A one-dimensional cluster A₃BC with contact forces

The real line holds three bosons A of mass 2, one particle B of mass 1 and one particle C of mass 2. H = Σpᵢ²/2mᵢ + Σgᵢⱼδ(xᵢ − xⱼ) over ten pairs (ħ = 1), where g(AA) = 0, g(AB) = −3, g(AC) = −1 and g(BC) = −1. Is A₃BC stable, and where is the bottom E of its spectrum?

Decimal bounds, including those on the margin of stability, are rounded outwards (lower ones down, upper ones up). Percentages come from the printed bounds.

A pair of reduced mass μ has the cusp exp(−κ|x|), with κ = −μg: κ(AA) = 0 × 1 = 0, κ(AB) = 3 × 2/3 = 2, κ(AC) = 1 × 1 = 1 and κ(BC) = 1 × 2/3 = 2/3. So AB is bound at −½ × 2 × 3 = −3, AC is bound at −½ × 1 × 1 = −1/2 and BC is bound at −½ × 2/3 × 1 = −1/3.

Hall–Post: the internal kinetic energy is the sum of the pairs' relative ones with weights (mᵢ + mⱼ)/9, and each weight divides that pair's energy. That gives E ≥ −3 × 3/(1/3) − 3 × (1/2)/(4/9) − (1/3)/(1/3) = −251/8 = −31.3750.

Barta: E is at least the least Hψ/ψ of any positive ψ. The product ψ of the ten cusps cancels every δ, and decays in each gap at the rate a = Σκ of the pairs spanning it. With vᵢ = −∂ᵢ ln ψ/mᵢ, the ten orderings up to reflection have
ordering | a | v | Hψ/ψ = −Σ½mv² | probability, rounded to sum to 1
AAABC | 3, 6, 9, 11/3 | −3/2, −3/2, −3/2, 16/3, 11/6 | −73/3 | 0.0657
AAACB | 3, 6, 9, 20/3 | −3/2, −3/2, −3/2, 7/6, 20/3 | −91/3 | 0.0361
AABAC | 3, 6, 14/3, 11/3 | −3/2, −3/2, 4/3, 1/2, 11/6 | −9 | 0.1266
AABCA | 3, 6, 14/3, 3 | −3/2, −3/2, 4/3, 5/6, 3/2 | −25/3 | 0.1548
AACAB | 3, 6, 17/3, 20/3 | −3/2, −3/2, 1/6, −1/2, 20/3 | −27 | 0.0573
AACBA | 3, 6, 17/3, 3 | −3/2, −3/2, 1/6, 8/3, 3/2 | −31/3 | 0.1275
ABAAC | 3, 17/3, 14/3, 11/3 | −3/2, −8/3, 1/2, 1/2, 11/6 | −29/3 | 0.1341
ABACA | 3, 17/3, 14/3, 3 | −3/2, −8/3, 1/2, 5/6, 3/2 | −9 | 0.1639
ACAAB | 3, 14/3, 17/3, 20/3 | −3/2, −5/6, −1/2, −1/2, 20/3 | −77/3 | 0.0737
BAAAC | 20/3, 17/3, 14/3, 11/3 | −20/3, 1/2, 1/2, 1/2, 11/6 | −79/3 | 0.0603
The least value, in AAACB, proves E ≥ −91/3 ≥ −30.3334. The probabilities go as 1/Πa, and averaging with their unrounded values gives E ≤ −14.2405.

The v need not be a gradient. Squaring ∂ᵢ + mᵢvᵢ proves E ≥ −max Σ½mv² whenever the separation speeds of two neighbours, before and after their exchange, add up to at least −2g: 0 for AA, 6 for AB, 2 for AC and 2 for BC. The optimum rounds to this, with v reversed and negated in mirror images.
ordering | v | Σ½mv²
AAABC | −1.29, −1.29, −1.29, 3.87, 1.92 | 16.16715
AAACB | −1.1, −1.1, −1.1, 0.89, 4.84 | 16.1349
AABAC | −2.06, −2.06, 0.68, 1.52, 2.28 | 16.2272
AABCA | −2.06, −2.06, 1.16, 1.14, 2.38 | 16.124
AACAB | −1.3, −1.3, 0.04, 0.05, 5.06 | 16.1859
AACBA | −1.79, −1.79, −0.18, 1.84, 2.83 | 16.1423
ABAAC | −2.77, −2.29, 0.97, 0.97, 1.99 | 16.13685
ABACA | −2.84, −2.07, 0.71, 1.1, 2.08 | 16.24855
ACAAB | −1.56, −0.77, −0.11, −0.11, 5.12 | 16.1579
BAAAC | −5.18, 0.34, 0.34, 0.34, 1.55 | 16.1655
In BAAAC, for instance, BA has 5.52 + 0.48 = 6 with ABAAC, AA has 2 × 0 = 0 and AC has 1.21 + 0.79 = 2 with BAACA. Hence E ≥ −16.24855.

For an upper bound, let the rate in a gap depend freely on the two groups that it separates: a = 4 for A–A₂BC, 5.5 for B–A₃C, 3.9 for C–A₃B, 6.8 for A₂–ABC, 6.2 for AB–A₂C, 5.7 for AC–A₂B and 8.3 for BC–A₃.
ordering | probability | v | Σ½mv² | contacts Σga
AAABC | 0.0814 | −2, −1.4, −0.75, 4.4, 1.95 | 20.01 | −24.9 − 3.9 = −28.8
AAACB | 0.0577 | −2, −1.4, −0.75, 1.4, 5.5 | 23.61 | −8.3 − 5.5 = −13.8
AABAC | 0.1185 | −2, −1.4, 1.1, 0.9, 1.95 | 11.18 | −20.4 − 17.1 − 3.9 = −41.4
AABCA | 0.1155 | −2, −1.4, 1.1, 0.85, 2 | 11.29 | −20.4 − 5.7 − 4 = −30.1
AACAB | 0.0773 | −2, −1.4, 0.3, 0.35, 5.5 | 21.30 | −6.8 − 6.2 − 16.5 = −29.5
AACBA | 0.1062 | −2, −1.4, 0.3, 2.2, 2 | 12.47 | −6.8 − 6.2 − 12 = −25
ABAAC | 0.1300 | −2, −2.2, 0.25, 0.9, 1.95 | 11.10 | −12 − 18.6 − 3.9 = −34.5
ABACA | 0.1267 | −2, −2.2, 0.25, 0.85, 2 | 11.21 | −12 − 18.6 − 5.7 − 4 = −40.3
ACAAB | 0.0922 | −2, −0.85, −0.25, 0.35, 5.5 | 20.03 | −4 − 5.7 − 16.5 = −26.2
BAAAC | 0.0945 | −5.5, −0.35, 0.25, 0.9, 1.95 | 19.92 | −16.5 − 3.9 = −20.4
The unrounded entries give E ≤ −15.2121, and sums of 3, 8 and 24 such functions, with identical particles told apart and then symmetrized, give −15.3750, −15.4620 and −15.4977 (3.1 s).

Against E ≤ −15.4977, relative gaps are 102% for Hall–Post, 96% for Barta and 4.3% for the unrounded v, whose bound is −16.1700 (30 ms). Uncertified, the optimum's multipliers (and the trial state) give probability 0.106 (0.121) to ABAAC, 0.102 (0.120) to ABACA and 0.101 (0.116) to AABAC, the trial state's three likeliest orderings, while ⟨δ⟩ is 1.60 (1.79) for AA, 2.71 (2.54) for AB, 1.95 (2.03) for AC and 2.12 (2.02) for BC.

The same bound on the fragments gives thresholds of at least −11.2589 for C + A₃B, at least −10.0306 for A + A₂BC, at least −7.3754 for AC + A₂B, at least −4.6089 for A₂ + ABC, at least −4.0718 for AB + A₂C, at least −1.6875 for B + A₃C and −1/3 for BC + A₃. So A₃BC is stable, by at least 4.2388, or about 27% of |E|.